An off-centre donor in a flat parabolic wire

The confinement has ω_x = 1. In effective atomic units and without spin, H = ½p² + ½(x − 2)² − 1/r. Enclose E, the lowest level with even parity under y → −y, in the 2D continuum.

Bounds, including intermediate ones, are rounded outwards (lower ones down, upper ones up). Gaps and percentages come from the printed numbers.

Expanded, H = H₀ − 1/r with H₀ = ½p² + ½x² − 2x + 2. Its normal modes have Ω = 1 along x, and motion along y is free. So its spectrum in the sector starts at E₀ = 0.5.

Dropping the harmonic terms leaves the Coulomb level n = 1/2, so E ≥ −2. Giving 0.49p² to the attraction puts its level n = 1/2 at −2/0.98. Then H₀ − 0.49p² starts at 0.5·√0.02 ≥ 0.0707. Together, E ≥ −1.9702. From above, the trial function e^(−λr) with n, abs(m) = 1/2, 0 has ⟨H⟩ = 0.5λ² − 2λ + 2 + 0.375/λ², and λ = 2.1 gives E ≤ 0.0901.

To prove E ≥ ε, show that H − ε has no negative eigenvalue. For a share t of the kinetic energy, write H − ε = [t(p² + λ²)/2 − 1/r] + W. The bracket is diagonal in the Sturmians, which are Coulomb functions with the common exponent λ and ⟨1/r⟩ = 1. Its entries are tλn − 1, with n = radial nodes + |m| + ½, so only the first few are negative. If W ≥ 0, then W ≥ WP(PWP)⁻¹PW for any projector P (Aronszajn), and with P on a few Sturmians that leaves a finite matrix. For one function φ, with w = ⟨s, Wφ⟩ on each Sturmian s, the determinant changes sign, so that one negative eigenvalue is lifted, if ⟨φ, Wφ⟩ + Σw²/(tλn − 1) < 0. Sturmians left out of a table have w = 0.

Take t = 0.34, λ = 2.5 and ε = −0.72. Then H₀ − 0.17p² starts at 0.5·√0.66 ≥ 0.40620. That is at least ε + tλ²/2 = 0.3425, so W ≥ 0. For the single Sturmian φ with n, abs(m) = 1/2, 0,
  Wφ = [0.825/r − 0.405 + ½x² − 2x]φ.
The table has each operator's element between s and φ at λ = 1. By scaling, w is their sum with the weights −0.405/2.5 = −0.162, 0.5/2.5³ = 0.032 and −2/2.5² = −0.32, plus 0.825 for s = φ.
s (n, abs(m)) | overlap | x² | x | w | tλn − 1 | w²/(tλn − 1)
1/2, 0 | 1/2 | 3/8 | 0 | 0.75600 | −0.575 | −0.99398
3/2, 0 | −1/2 | −9/8 | 0 | 0.045000 | 0.275 | 0.00736
3/2, 1 | 0 | 0 | 3/4 | −0.24000 | 0.275 | 0.20945
5/2, 0 | 0 | 9/8 | 0 | 0.036000 | 1.125 | 0.00115
5/2, 1 | 0 | 0 | −√3/4 | 0.13856 | 1.125 | 0.017066
5/2, 2 | 0 | 5√3/8 | 0 | 0.034641 | 1.125 | 0.00107
7/2, 0 | 0 | −3/8 | 0 | −0.012000 | 1.975 | 7.29e-5
7/2, 2 | 0 | −√15/8 | 0 | −0.015492 | 1.975 | 1.22e-4
The last column and ⟨φ, Wφ⟩ = 0.75600 add up to −0.0017 < 0. That lifts the bracket's only negative entry, so E ≥ −0.72.

A mixture φ = Σ c·s does better, at t = 0.39, λ = 1.8 and ε = −0.275. Then H₀ − 0.195p² starts at 0.5·√0.61 ≥ 0.39051. That covers ε + tλ²/2 = 0.3568. With ⟨X⟩ for ⟨s, Xφ⟩ at λ = 1.8,
  w = ⟨s, Wφ⟩ = 1.098·n·c + 0.655⟨1⟩ + 0.5⟨x²⟩ − 2⟨x⟩.
s (n, abs(m)) | c | ⟨1⟩ | ⟨x²⟩ | ⟨x⟩ | w | tλn − 1 | w²/(tλn − 1)
1/2, 0 | 20 | 5.556 | 1.665 | 1.060 | 13.33 | −0.649 | −273.8
3/2, 0 | 0 | −6.1111 | −6.1364 | −3.7133 | 0.3556 | 0.053 | 2.4
3/2, 1 | 4 | 3.8145 | 5.5286 | 5.9923 | −0.1338 | 0.053 | 0.34
5/2, 0 | 1 | 1.389 | 9.251 | 4.782 | −1.284 | 0.755 | 2.2
5/2, 1 | −1 | −3.3134 | −11.505 | −5.8350 | 1.002 | 0.755 | 1.3
5/2, 2 | 1 | 1.38889 | 7.81909 | 3.83033 | −0.09639 | 0.755 | 0.012
7/2, 0 | 0 | −0.83333 | −7.5789 | −2.6633 | 0.9913 | 1.457 | 0.67
7/2, 1 | 0 | 0.785674 | 10.8632 | 2.89745 | 0.1513 | 1.457 | 0.016
7/2, 2 | 0 | −0.6211 | −8.000 | −2.748 | 1.089 | 1.457 | 0.81
7/2, 3 | 0 | 0 | 4.9011 | 1.4792 | −0.5079 | 1.457 | 0.18
9/2, 0 | 0 | 0 | 3.6287 | 0.53458 | 0.7452 | 2.159 | 0.26
9/2, 1 | 0 | 0 | −4.918 | −0.9433 | −0.5724 | 2.159 | 0.15
9/2, 2 | 0 | 0 | 4.1875 | 0.59768 | 0.8984 | 2.159 | 0.37
9/2, 3 | 0 | 0 | −3.095 | −0.5591 | −0.4293 | 2.159 | 0.085
9/2, 4 | 0 | 0 | 1.9766 | 0 | 0.9883 | 2.159 | 0.45
11/2, 0 | 0 | 0 | −0.8286 | 0 | −0.4143 | 2.861 | 0.060
11/2, 1 | 0 | 0 | 0.8627 | 0 | 0.4314 | 2.861 | 0.065
11/2, 2 | 0 | 0 | −1.0393 | 0 | −0.5197 | 2.861 | 0.094
11/2, 3 | 0 | 0 | 0.6212 | 0 | 0.3106 | 2.861 | 0.034
11/2, 4 | 0 | 0 | −0.6589 | 0 | −0.3295 | 2.861 | 0.038
Here Σ cw = 263.7 and the last column sums to −264.3. Their total is negative, so E ≥ −0.275.

Now P takes all Sturmians with n ≤ N. The upper bound is Rayleigh–Ritz's in the same shells, with its own λ, and both are checked in interval arithmetic.
N | functions | λ | t | lower | upper | gap/binding | seconds, given λ
1/2 | 1 | 2.4 | 0.37 | −0.69 | 0.10 | 1.1 | 0.01
3/2 | 3 | 2 | 0.35 | −0.298 | −0.159 | 0.19 | 0.01
5/2 | 6 | 1.7 | 0.43 | −0.2478 | −0.2294 | 0.025 | 0.01
9/2 | 15 | 2 | 0.325 | −0.2404 | −0.2363 | 0.0056 | 0.02
13/2 | 28 | 2.5 | 0.217 | −0.23876 | −0.23801 | 0.0010 | 0.02
19/2 | 55 | 3 | 0.155 | −0.238347 | −0.238274 | 9.9e-5 | 0.03
27/2 | 105 | 2.5 | 0.217 | −0.2382980 | −0.23829633 | 2.3e-6 | 0.06
39/2 | 210 | 3 | 0.15 | −0.238296709 | −0.238296690 | 2.6e-8 | 0.08
The binding energy obeys 0.738296690 ≤ E₀ − E ≤ 0.738296709, and relative gaps use its lower end. The earlier lower bounds fall short of the best upper one by 239% (free atom), 235% (shared kinetic energy), 65% (one-function projection) and 5.0% (mixture).

Perturbation theory from −2 adds 67/32 at first order, and −0.009705 (|m| = 0), −21/64 (|m| = 1) and −0.005188 (|m| = 2) at second order. Its total, −0.2493, is below the best lower bound by 1.5% of the binding energy.

Keeping only the lowest angular momenta, at N = 19/2 and the same λ, with t searched afresh:
max abs(m) | its weight in ψ at N = 39/2 (uncertified) | lower | upper
0 | 0.7933 | −0.78 | 0.09
1 | 0.1894 | −0.310 | −0.196
2 | 0.0158 | −0.2427 | −0.2354
3 | 6.3e-4 | −0.2398 | −0.2363
4 | 7.2e-4 | −0.23916 | −0.23779

The best Ritz function's moments (uncertified), with the first trial's in brackets, are ⟨1/r⟩ ≈ 2.70 (4.20), ⟨x²⟩ ≈ 1.01 (0.170), ⟨y²⟩ ≈ 0.464 (0.170) and ⟨x⟩ ≈ 0.633 (0).

Other levels, bounded the same way:
sector | level | lower | upper | level − E ≥ | ≤
odd in y | 1 | 0.30000 | 0.30009 | 0.53829 | 0.53839

Varying a factor on the confining frequencies:
factor | E₀ | binding at least | at most
0.3 | 0.15 | 1.96418 | 1.96419
0.7 | 0.35 | 1.39434 | 1.39435
1 | 0.5 | 0.73829 | 0.73830
1.4 | 0.7 | 0.42874 | 0.42875